Excited levels of a Navarro–Frenk–White halo, bounded by tangent power laws

In the continuum in three dimensions, H = −½∇² + V(r) (ħ = 1, unit mass), with V(r) = −10 ln(1 + r)/r. A level (n,ℓ) has n radial nodes and angular momentum ℓ. Bound (0,5), (1,4), (2,2), (3,1), (4,0), (1,5), (3,4), (6,0) and (0,20), with errors relative to each level's binding energy.

Bounds are rounded outwards (lower ones down, upper ones up). Errors and gaps come from the printed numbers.

Here V′ = 10(ln(1 + r)/r − 1/(1 + r))/r is positive, and V″ = 10(2 + 3r)/(r²(1 + r)²) − 20 ln(1 + r)/r³. If V is a convex function of h(r), each tangent c + a h lies below V and bounds every level from below, by min–max. Concavity gives upper bounds. Any contact radius t is valid. The tables round the best t, and give the tangent's a and c, the level in the potential a h, and the bound that results. Errors are measured from the middle of the node count's intervals, in the last table.

For h = −1/r, rV″ + 2V′ = 10/(1 + r)² is positive, so V is convex in h. Then a = 10(ln(1 + t) − t/(1 + t)) and c = −10/(1 + t). The Coulomb levels give E ≥ c − 0.5a²/N², with N = n + ℓ + 1. This is best where t³V′ = 10t(ln(1 + t) − t/(1 + t)) equals N².
level | N | t | a | c | level of a h | lower | error
(0,5) | 6 | 4.2 | 8.410 | −1.9231 | −0.9823 | −2.906 | 2.0%
(1,4) | 6 | 4.2 | 8.410 | −1.923 | −0.982 | −2.91 | 6.3%
(2,2) | 5 | 3.5 | 7.263 | −2.222 | −1.055 | −3.28 | 13%
(3,1) | 5 | 3.5 | 7.263 | −2.222 | −1.055 | −3.28 | 19%
(4,0) | 5 | 3.5 | 7.263 | −2.222 | −1.055 | −3.28 | 27%
(1,5) | 7 | 5.1 | 9.7222 | −1.639 | −0.965 | −2.61 | 5.5%
(3,4) | 8 | 5.9 | 10.76 | −1.449 | −0.905 | −2.36 | 12%
(6,0) | 7 | 5.1 | 9.7222 | −1.639 | −0.965 | −2.61 | 30%
(0,20) | 21 | 21 | 21.365 | −0.45455 | −0.51753 | −0.9721 | 0.50%

For h = r², rV″ − V′ = 10(3 + 4r)/(r(1 + r)²) − 30 ln(1 + r)/r² is negative, so V is concave in h. Then a = 5(ln(1 + t)/t − 1/(1 + t))/t² and c = 5/(1 + t) − 15 ln(1 + t)/t. The oscillator gives E ≤ c + M√(0.5a), with M = 4n + 2ℓ + 3. This is best where t³V′ = 10t(ln(1 + t) − t/(1 + t)) equals 0.25M².
level | M | t | a | c | level of a h | upper | error
(0,5) | 13 | 4.6 | 0.04630 | −4.725 | 1.978 | −2.74 | 3.9%
(1,4) | 15 | 5.5 | 0.03082 | −4.336 | 1.862 | −2.47 | 9.8%
(2,2) | 15 | 5.5 | 0.03082 | −4.336 | 1.862 | −2.47 | 15%
(3,1) | 17 | 6.4 | 0.02168 | −4.015 | 1.770 | −2.24 | 18%
(4,0) | 19 | 7.3 | 0.01590 | −3.746 | 1.694 | −2.05 | 21%
(1,5) | 17 | 6.4 | 0.02168 | −4.015 | 1.770 | −2.24 | 9.5%
(3,4) | 23 | 9.3 | 0.008884 | −3.276 | 1.533 | −1.74 | 18%
(6,0) | 27 | 11.4 | 0.005394 | −2.910 | 1.402 | −1.50 | 25%
(0,20) | 43 | 21 | 0.0011535 | −1.9806 | 1.0327 | −0.947 | 2.1%

For h = r, V″ = 10(2 + 3r)/(r²(1 + r)²) − 20 ln(1 + r)/r³ is negative, so V is concave in h. Then a = 10(ln(1 + t)/t − 1/(1 + t))/t and c = 10/(1 + t) − 20 ln(1 + t)/t. By scaling, E ≤ c + 0.5ε(2a)^(2/3), where ε is a node-count bound for −∇² + r.
level | ε | t | a | c | level of a h | upper | error
(0,5) | 6.4931 | 4.5 | 0.43781 | −5.7585 | 2.9714 | −2.787 | 2.2%
(1,4) | 6.9993 | 5.2 | 0.3646 | −5.4046 | 2.8352 | −2.56 | 6.5%
(2,2) | 6.8689 | 5 | 0.3834 | −5.500 | 2.877 | −2.62 | 9.7%
(3,1) | 7.4057 | 5.7 | 0.323595 | −5.182 | 2.770 | −2.41 | 12%
(4,0) | 7.9442 | 6.5 | 0.2718 | −4.866 | 2.646 | −2.22 | 14%
(1,5) | 7.637 | 6 | 0.3024 | −5.058 | 2.731 | −2.32 | 6.2%
(3,4) | 9.1684 | 8.4 | 0.1909 | −4.271 | 2.413 | −1.85 | 12%
(6,0) | 10.041 | 10 | 0.1489 | −3.887 | 2.239 | −1.64 | 18%
(0,20) | 14.553 | 21 | 0.048447 | −2.4893 | 1.5350 | −0.954 | 1.4%

A validated node count gives the true levels. They are shown with the gap between the best bounds above, the uncertified mean radius, and the local power 1 + rV″/V′ there:
level | E between | envelope gap | ⟨r⟩ | power
(0,5) | −2.8504 and −2.8503 | 4.2% | 4.57 | −0.25
(1,4) | −2.7382 and −2.7381 | 13% | 5.20 | −0.29
(2,2) | −2.902 and −2.901 | 23% | 5.01 | −0.28
(3,1) | −2.7466 and −2.7465 | 32% | 5.65 | −0.31
(4,0) | −2.587 and −2.586 | 41% | 6.33 | −0.34
(1,5) | −2.475 and −2.474 | 12% | 6.06 | −0.33
(3,4) | −2.111 and −2.110 | 24% | 8.31 | −0.40
(6,0) | −2.009 and −2.008 | 48% | 9.53 | −0.43
(0,20) | −0.96727 and −0.96726 | 1.9% | 21.2 | −0.57

Of the eight steps between these levels in order of energy, the envelopes prove (6,0) < (0,20). Convexity in −1/r itself (Baumgartner–Grosse–Martin) puts (1,4) above (0,5), (3,1) above (2,2) and (4,0) above (3,1), in fact by 0.11, 0.15 and 0.16. Concavity in r² puts (2,2) below (1,4), in fact by 0.16.